Five strictly correlated electrons in a row of two model atoms

On a continuous line, the density ρ is a sum of normalized peaks, with weights 1.9 for exp(−2|x|) and 3.1 for exp(−2|x − 6|). Pairs at distance d repel with w = exp(−d/5)/d. V is the least mean repulsion of any plan, a joint distribution of the five positions with density ρ.

Bounds on the repulsion are rounded outwards (lower ones down, upper ones up), but the terms of a sum to the nearest. Gaps come from the printed numbers.

Let N(x) be the mean number to the left of x. For falling, convex w, Seidl's plan is optimal (Colombo, De Pascale and Di Marino): draw t uniformly from (0, 1), and put the electrons where N(x) = t, t + 1, t + 2, t + 3 and t + 4. It keeps the count in every interval as steady as whole numbers allow. Here the electrons' territories meet at x = 0.03, 4.63, 5.83 and 6.22.

To bound its energy, cut t into K equal slices. Since w is convex, a pair's mean repulsion in a slice is at least w at its mean distance (Jensen), and at most the chord of w there, drawn across all distances that the positions' ranges allow (w at the least, if they are unbounded). For K = 5, with the chords from unrounded positions:
t | ranges of the positions | mean positions | repulsion ≥ | ≤
0 to 0.2 | −∞ to −0.78, 0.03 to 0.15, 4.63 to 5.18, 5.83 to 5.91, 6.22 to 6.33 | −1.28, 0.09, 4.95, 5.87, 6.27 | 0.555 + 0.046 + 0.033 + 0.029 + 0.078 + 0.054 + 0.047 + 0.904 + 0.582 + 2.308 ≥ 4.63 | 5.49
0.2 to 0.4 | −0.78 to −0.43, 0.15 to 0.32, 5.18 to 5.43, 5.91 to 5.98, 6.33 to 6.47 | −0.59, 0.23, 5.32, 5.95, 6.40 | 1.035 + 0.052 + 0.041 + 0.035 + 0.071 + 0.056 + 0.047 + 1.399 + 0.746 + 2.031 ≥ 5.51 | 5.91
0.4 to 0.6 | −0.43 to −0.23, 0.32 to 0.58, 5.43 to 5.60, 5.98 to 6.05, 6.47 to 6.68 | −0.324, 0.438, 5.523, 6.017, 6.569 | 1.127 + 0.053 + 0.044 + 0.037 + 0.071 + 0.059 + 0.048 + 1.834 + 0.776 + 1.622 ≥ 5.67 | 6.06
0.6 to 0.8 | −0.23 to −0.09, 0.58 to 1.13, 5.60 to 5.73, 6.05 to 6.13, 6.68 to 7.02 | −0.154, 0.802, 5.668, 6.088, 6.831 | 0.864 + 0.054 + 0.046 + 0.035 + 0.078 + 0.066 + 0.050 + 2.189 + 0.681 + 1.160 ≥ 5.22 | 5.66
0.8 to 1 | −0.09 to 0.03, 1.13 to 4.63, 5.73 to 5.83, 6.13 to 6.22, 7.02 to ∞ | −0.028, 2.878, 5.780, 6.172, 7.524 | 0.192 + 0.054 + 0.047 + 0.029 + 0.193 + 0.157 + 0.085 + 2.359 + 0.405 + 0.564 ≥ 4.08 | 5.73

Averaging over the slices, with the last upper bound standing for V in gap/V:
K | V ≥ | V ≤ | gap/V | time
1 | 4.31 | no bound | – | 0.01 s
2 | 4.72 | 9.52 | 94% | 0.01 s
5 | 5.022 | 5.770 | 15% | 0.03 s
20 | 5.120 | 5.181 | 1.2% | 0.1 s
100 | 5.1276 | 5.1318 | 0.082% | 0.5 s
500 | 5.12822 | 5.12858 | 0.0070% | 3 s

The dual certificate is the Kantorovich potential u, whose slope at x is the leftward force from the other electrons when one is at x. With u(−∞) = 0, uncertified and from unrounded positions:
x | ρ | N(x) | the others | u′ | u
−2 | 0.035 | 0.017 | 0.0, 4.7, 5.8, 6.2 | 0.26 | 0.42
−1 | 0.26 | 0.129 | 0.1, 5.0, 5.9, 6.3 | 0.84 | 0.89
0 | 1.9 | 0.950 | 4.3, 5.8, 6.2, 7.7 | 0.09 | 2.19
1 | 0.26 | 1.772 | −0.1, 5.7, 6.1, 7.0 | −0.72 | 1.01
2 | 0.036 | 1.883 | 0.0, 5.8, 6.2, 7.3 | −0.10 | 0.67
3 | 0.012 | 1.901 | 0.0, 5.8, 6.2, 7.4 | 0.15 | 0.70
4 | 0.057 | 1.928 | 0.0, 5.8, 6.2, 7.5 | 0.51 | 1.00
5 | 0.42 | 2.110 | −1.1, 0.1, 5.9, 6.3 | 1.83 | 1.98
6 | 3.1 | 3.450 | −0.4, 0.4, 5.5, 6.5 | −0.04 | 6.08
7 | 0.42 | 4.790 | −0.1, 1.1, 5.7, 6.1 | −1.91 | 1.90
8 | 0.057 | 4.972 | 0.0, 4.5, 5.8, 6.2 | −0.56 | 0.86

Moving the peaks, with their shapes fixed (K = 200):
centres | V ≥ | V ≤
0, 3 | 6.0865 | 6.0881
0, 4.5 | 5.3945 | 5.3959
0, 9 | 4.9288 | 4.9305
0, 12 | 4.8632 | 4.8650